Consistent marginals for the spin-(2, ½) Heisenberg chain with a field along x

Each cell n ∈ ℤ has spins aₙ and bₙ of lengths 2 and ½ (ħ = 1), and

H = Σₙ [aₙ·bₙ + bₙ·aₙ₊₁ − 1.5 (aˣₙ + bˣₙ)].

Bound the ground-state energy per cell, e, by requiring a cluster's density matrix to look translation invariant.

Gaps and percentages come from the printed, rounded numbers, unless stated otherwise.

On the consecutive sites b₁, a₂, b₂, a₃, b₃ (written b₁…b₃), sharing each term equally among its copies gives

K = (1/2) (a₂·b₂ + a₃·b₃ + b₁·a₂ + b₂·a₃) − (3/4) (aˣ₂ + aˣ₃) − (1/2) (bˣ₁ + bˣ₂ + bˣ₃),

whose translates add up to H. The lowest of the 200 levels of K is −4.8478. So e ≥ −4.8478 (bounds are verified and rounded outwards). Averaged over translations, the true state has the same reduced density matrix (marginal) on b₁a₂b₂ and b₂a₃b₃, and minimizing ⟨K⟩ under that condition raises the bound to −4.7288. To see what matters, each row below requires one more operator to have the same mean on all its copies in the cluster. Each was picked for its gain and simplicity, from up to 13 tried at that step.

operator | copies' means in the previous optimal density matrix | e ≥ | part of the full gain so far | lost if only this row is dropped (from unrounded values)
aₙ·bₙ | −1.22, −1.47 | −4.8016 | 39% | 60%
bₙ·aₙ₊₁ | −1.47, −1.10 | −4.7315 | 98% | 60%
bˣₙ | −0.354, −0.391, −0.354 | −4.7289 | 99.9% | 2%

The multipliers of these conditions add terms that cancel between translates. Rounded, they give the certificate

K′ = 0.8 a₂·b₂ + 0.2 a₃·b₃ + 0.2 b₁·a₂ + 0.8 b₂·a₃ − 0.75 aˣ₂ − 0.75 aˣ₃ − 0.4 bˣ₁ − 0.7 bˣ₂ − 0.4 bˣ₃.

The lowest of the 200 levels of K′ is −4.73152. So e ≥ −4.7316. The last row's −4.7289 uses the multipliers before rounding, and the full −4.7288 uses all the conditions, in separate certificates.

Matrix-product states of bond dimension χ give e ≤ −4.7226 (χ = 2) and −4.7242 (χ = 4 to 32). The best product state found has −4.2500, so the correlation energy is about 0.4742. The table's three lower bounds impose no condition, equal means for the terms of H, and equal marginals. The gap from the third to −4.7242 is given relative to the correlation energy.

best cluster tried of each length | states | no condition | terms of H | marginals | gap | time
a₁b₁a₂ | 50 | −4.8475 | −4.8475 | −4.8475 | 26% | 0.03 s
a₁…b₂ | 100 | −4.892 | −4.751 | −4.75001 | 5.4% | 0.1 s
b₁…b₃ | 200 | −4.8478 | −4.7289 | −4.7288 | 0.97% | 0.5 s

Hence −4.7288 ≤ e ≤ −4.7242. The lower bound comes from the marginals on b₁…b₃, by a separate certificate that is not printed. On b₁…b₃, operators outside H close 2% of the gap left at −4.7289.

uncertified mean | optimum on 5 spins | trial state
aₙ·bₙ | −1.241 | −1.237
bₙ·aₙ₊₁ | −1.241 | −1.237
aˣₙ | 1.884 | 1.890
bˣₙ | −0.387 | −0.390

The optimum has entropy 0.49 bits on b₁…b₃ but 0.64 on b₁a₂b₂, a drop that no translation-invariant state can have.

With coefficient g on O = aˣₙ + bˣₙ, equal marginals within b₁…b₃ and freshly optimized trial states with χ ≤ 16 give:

g | e ≥ | e ≤ | product state | gap | ⟨O⟩ at the optimum | in the trial state
−0.375 | −3.050 | −3.036 | −2.562 | 3.0% | 1.482 | 1.500
−0.75 | −3.6074 | −3.5992 | −3.1250 | 1.7% | 1.492 | 1.500
−1.5 | −4.7288 | −4.7242 | −4.2500 | 0.97% | 1.497 | 1.500
−2.25 | −5.8524 | −5.8492 | −5.3750 | 0.67% | 1.499 | 1.500
−3 | −6.9774 | −6.9742 | −6.5000 | 0.67% | 1.501 | 1.500